Chiral 4-state clock chain, with J₁, J₂, J₃ and D₁

An infinite chain has angles φ that are multiples of 90°. The energy is the sum over i of w = J₁·cos(φᵢ − φᵢ₋₁) + J₂·cos(φᵢ − φᵢ₋₂) + J₃·cos(φᵢ − φᵢ₋₃) + D₁·cos(φᵢ − φᵢ₋₁ − 90°). Bound the least energy per site, E₀, over all sequences, for (J₁, J₂, J₃, D₁) = (−4, −3, 2, −3), (−1, 2, 2, −2) and (−5, 7, 5, −4).

Only the turns φᵢ − φᵢ₋₁ matter. Write each as a digit, in units of 90°. A sequence is a walk v → v′ on 16 states, the last two symbols, and w(x) is the cost of appending x. For any function u, u(v′) − u(v) telescopes, so E₀ ≥ min [w + u(v′) − u(v)] over all steps. Any cycle's mean cost is an upper bound, and the best u reaches the minimum mean cycle.

For (−4, −3, 2, −3), no step is cheaper than appending 0 to 20, so E₀ ≥ −4 − 3 − 2 = −9. Let fₖ(v) = min [w + fₖ₋₁(v′)], with f₀ = 0, be the least cost of k steps from v.

v | w(0) | w(1) | w(2) | w(3) | f₁ | f₂ | f₃ | f₄
00 | −5 | −3 | 5 | 3 | −5 | −10 | −15 | −20
01 | −4 | −2 | 4 | 2 | −4 | −11 | −16 | −21
02 | −3 | −3 | 3 | 3 | −3 | −12 | −17 | −22
03 | −4 | −4 | 4 | 4 | −4 | −11 | −16 | −21
10 | −7 | −5 | 7 | 5 | −7 | −12 | −17 | −22
11 | −6 | 0 | 6 | 0 | −6 | −13 | −18 | −23
12 | −1 | −1 | 1 | 1 | −1 | −10 | −15 | −20
13 | −2 | −6 | 2 | 6 | −6 | −9 | −15 | −20
20 | −9 | −3 | 9 | 3 | −9 | −14 | −19 | −24
21 | −4 | 2 | 4 | −2 | −4 | −11 | −16 | −21
22 | 1 | −3 | −1 | 3 | −3 | −8 | −14 | −19
23 | −4 | −8 | 4 | 8 | −8 | −11 | −17 | −22
30 | −7 | −1 | 7 | 1 | −7 | −12 | −17 | −22
31 | −2 | 0 | 2 | 0 | −2 | −9 | −14 | −19
32 | −1 | −5 | 1 | 5 | −5 | −10 | −16 | −21
33 | −6 | −6 | 6 | 6 | −6 | −13 | −18 | −23

Cutting the walk into free pieces of k steps gives E₀ ≥ min fₖ/k = −9, −7, −19/3, −6. Karp's algorithm finds the cycle (0), which gives E₀ ≤ −5, leaving gaps of 35%, 18%, 12%, 8.8%. Gaps are relative to the full range of the energy per site, from the minimum to the maximum mean cycle, 34/3. Take u = min [fₖ + 5k] over k = 0 to 4. Then no excess Δ = w + u(v′) − u(v) + 5 is negative:

v | u | Δ(0) | Δ(1) | Δ(2) | Δ(3)
00 | 0 | 0 | 1 | 8 | 7
01 | −1 | 0 | 1 | 10 | 7
02 | −2 | 0 | 3 | 10 | 7
03 | −1 | 0 | 2 | 9 | 7
10 | −2 | 0 | 1 | 12 | 11
11 | −3 | 0 | 5 | 14 | 7
12 | 0 | 0 | 3 | 6 | 3
13 | −1 | 2 | 0 | 7 | 9
20 | −4 | 0 | 5 | 16 | 11
21 | −1 | 0 | 5 | 10 | 3
22 | 0 | 2 | 1 | 4 | 5
23 | −3 | 2 | 0 | 11 | 13
30 | −2 | 0 | 5 | 12 | 7
31 | 0 | 1 | 2 | 7 | 4
32 | −1 | 1 | 0 | 7 | 8
33 | −3 | 0 | 2 | 13 | 11

Δ vanishes along 00 → 00, which repeats (0), so E₀ = J₁ + J₂ + J₃ = −5. No other cycle ties. A cheapest fault, …(0) 100 (0)…, pays 1 on 00 → 01. Now vary D₁ alone. As E₀ is concave, certificates at the crossings and limits (not shown) prove the whole table.

a ground state | E₀ | range
(1) | 3 + D₁ | D₁ ≤ −16
(011) | (2D₁ − 7)/3 | −16 ≤ D₁ ≤ −4
(0) | −5 | −4 ≤ D₁ ≤ 4
(033) | (−7 − 2D₁)/3 | 4 ≤ D₁ ≤ 16
(3) | 3 − D₁ | D₁ ≥ 16

For (−1, 2, 2, −2), no step is cheaper than appending 1 to 01, so E₀ ≥ −2 − 2 − 2 = −6.

v | w(0) | w(1) | w(2) | w(3) | f₁ | f₂ | f₃ | f₄
00 | 3 | −2 | −3 | 2 | −3 | −8 | −12 | −16
01 | −1 | −6 | 1 | 6 | −6 | −10 | −14 | −19
02 | −5 | −2 | 5 | 2 | −5 | −7 | −13 | −17
03 | −1 | 2 | 1 | −2 | −2 | −5 | −7 | −11
10 | 1 | −4 | −1 | 4 | −4 | −10 | −14 | −18
11 | −3 | −4 | 3 | 4 | −4 | −8 | −13 | −17
12 | −3 | 0 | 3 | 0 | −3 | −5 | −11 | −15
13 | 1 | 0 | −1 | 0 | −1 | −5 | −8 | −12
20 | −1 | −2 | 1 | 2 | −2 | −8 | −12 | −16
21 | −1 | −2 | 1 | 2 | −2 | −6 | −11 | −15
22 | −1 | −2 | 1 | 2 | −2 | −4 | −9 | −13
23 | −1 | −2 | 1 | 2 | −2 | −6 | −10 | −14
30 | 1 | 0 | −1 | 0 | −1 | −6 | −10 | −14
31 | 1 | −4 | −1 | 4 | −4 | −8 | −12 | −17
32 | −3 | −4 | 3 | 4 | −4 | −6 | −11 | −15
33 | −3 | 0 | 3 | 0 | −3 | −4 | −9 | −13

So E₀ ≥ min fₖ/k = −6, −5, −14/3, −19/4. Karp's algorithm finds the cycle (011), which gives E₀ ≤ −13/3, leaving gaps of 23%, 9.1%, 4.5%, 5.7%. Gaps are relative to the full range, 22/3. Take u = min [fₖ + (13/3)k] over k = 0 to 4. Then no excess Δ = w + u(v′) − u(v) + 13/3 is negative:

v | u | Δ(0) | Δ(1) | Δ(2) | Δ(3)
00 | 0 | 22/3 | 2/3 | 2/3 | 19/3
01 | −5/3 | 11/3 | 0 | 7 | 12
02 | −2/3 | 0 | 3 | 10 | 7
03 | 0 | 10/3 | 19/3 | 16/3 | 7/3
10 | −4/3 | 20/3 | 0 | 4 | 29/3
11 | 0 | 0 | 1/3 | 22/3 | 25/3
12 | 0 | 4/3 | 13/3 | 22/3 | 13/3
13 | 0 | 16/3 | 13/3 | 10/3 | 13/3
20 | 0 | 10/3 | 2/3 | 14/3 | 19/3
21 | 0 | 2 | 7/3 | 16/3 | 19/3
22 | 0 | 10/3 | 7/3 | 16/3 | 19/3
23 | 0 | 10/3 | 7/3 | 16/3 | 19/3
30 | 0 | 16/3 | 8/3 | 8/3 | 13/3
31 | 0 | 4 | 1/3 | 10/3 | 25/3
32 | 0 | 4/3 | 1/3 | 22/3 | 25/3
33 | 0 | 4/3 | 13/3 | 22/3 | 13/3

Δ vanishes along 11 → 10 → 01 → 11, which repeats (011), so E₀ = (J₁ − J₂ − 3J₃ + 2D₁)/3 = −13/3. No other cycle ties. A cheapest fault, …(011) 1 (011)…, pays 1/3 on 11 → 11. Now vary D₁ alone.

a ground state | E₀ | range
(1) | D₁ − 2 | D₁ ≤ −3
(011) | (2D₁ − 9)/3 | −3 ≤ D₁ ≤ 0
(033) | (−9 − 2D₁)/3 | 0 ≤ D₁ ≤ 3
(3) | −2 − D₁ | D₁ ≥ 3

For (−5, 7, 5, −4), no step is cheaper than appending 0 to 02, so E₀ ≥ −5 − 7 − 5 = −17.

v | w(0) | w(1) | w(2) | w(3) | f₁ | f₂ | f₃ | f₄
00 | 7 | −4 | −7 | 4 | −7 | −24 | −31 | −44
01 | −5 | −16 | 5 | 16 | −16 | −27 | −38 | −51
02 | −17 | −4 | 17 | 4 | −17 | −21 | −37 | −48
03 | −5 | 8 | 5 | −8 | −8 | −18 | −24 | −37
10 | 2 | −9 | −2 | 9 | −9 | −25 | −36 | −47
11 | −10 | −11 | 10 | 11 | −11 | −22 | −35 | −46
12 | −12 | 1 | 12 | −1 | −12 | −16 | −32 | −43
13 | 0 | 3 | 0 | −3 | −3 | −13 | −19 | −32
20 | −3 | −4 | 3 | 4 | −4 | −20 | −31 | −42
21 | −5 | −6 | 5 | 6 | −6 | −17 | −30 | −41
22 | −7 | −4 | 7 | 4 | −7 | −11 | −27 | −38
23 | −5 | −2 | 5 | 2 | −5 | −13 | −24 | −35
30 | 2 | 1 | −2 | −1 | −2 | −19 | −26 | −39
31 | 0 | −11 | 0 | 11 | −11 | −22 | −33 | −46
32 | −12 | −9 | 12 | 9 | −12 | −16 | −32 | −43
33 | −10 | 3 | 10 | −3 | −10 | −13 | −29 | −36

So E₀ ≥ min fₖ/k = −17, −27/2, −38/3, −51/4. Karp's algorithm finds the cycle (011), which gives E₀ ≤ −35/3, leaving gaps of 29%, 9.8%, 5.4%, 5.8%. Gaps are relative to the full range, 56/3. Take u = min [fₖ + (35/3)k] over k = 0 to 4. Then no excess Δ = w + u(v′) − u(v) + 35/3 is negative:

v | u | Δ(0) | Δ(1) | Δ(2) | Δ(3)
00 | −2/3 | 56/3 | 4 | 0 | 49/3
01 | −13/3 | 28/3 | 0 | 62/3 | 32
02 | −16/3 | 0 | 13 | 34 | 21
03 | 0 | 20/3 | 59/3 | 49/3 | 11/3
10 | −5/3 | 44/3 | 0 | 6 | 67/3
11 | 0 | 0 | 2/3 | 64/3 | 68/3
12 | −1/3 | 0 | 13 | 24 | 11
13 | 0 | 35/3 | 44/3 | 34/3 | 26/3
20 | 0 | 8 | 10/3 | 28/3 | 47/3
21 | 0 | 5 | 17/3 | 49/3 | 53/3
22 | 0 | 14/3 | 23/3 | 56/3 | 47/3
23 | 0 | 20/3 | 29/3 | 49/3 | 41/3
30 | 0 | 13 | 25/3 | 13/3 | 32/3
31 | 0 | 10 | 2/3 | 34/3 | 68/3
32 | −1/3 | 0 | 3 | 24 | 21
33 | 0 | 5/3 | 44/3 | 64/3 | 26/3

Δ vanishes along 11 → 10 → 01 → 11, which repeats (011), so E₀ = (J₁ − J₂ − 3J₃ + 2D₁)/3 = −35/3. No other cycle ties. A cheapest fault, …(011) 1 (011)…, pays 2/3 on 11 → 11. Now vary D₁ alone.

a ground state | E₀ | range
(1) | D₁ − 7 | D₁ ≤ −6
(011) | (2D₁ − 27)/3 | −6 ≤ D₁ ≤ 0
(033) | (−27 − 2D₁)/3 | 0 ≤ D₁ ≤ 6
(3) | −7 − D₁ | D₁ ≥ 6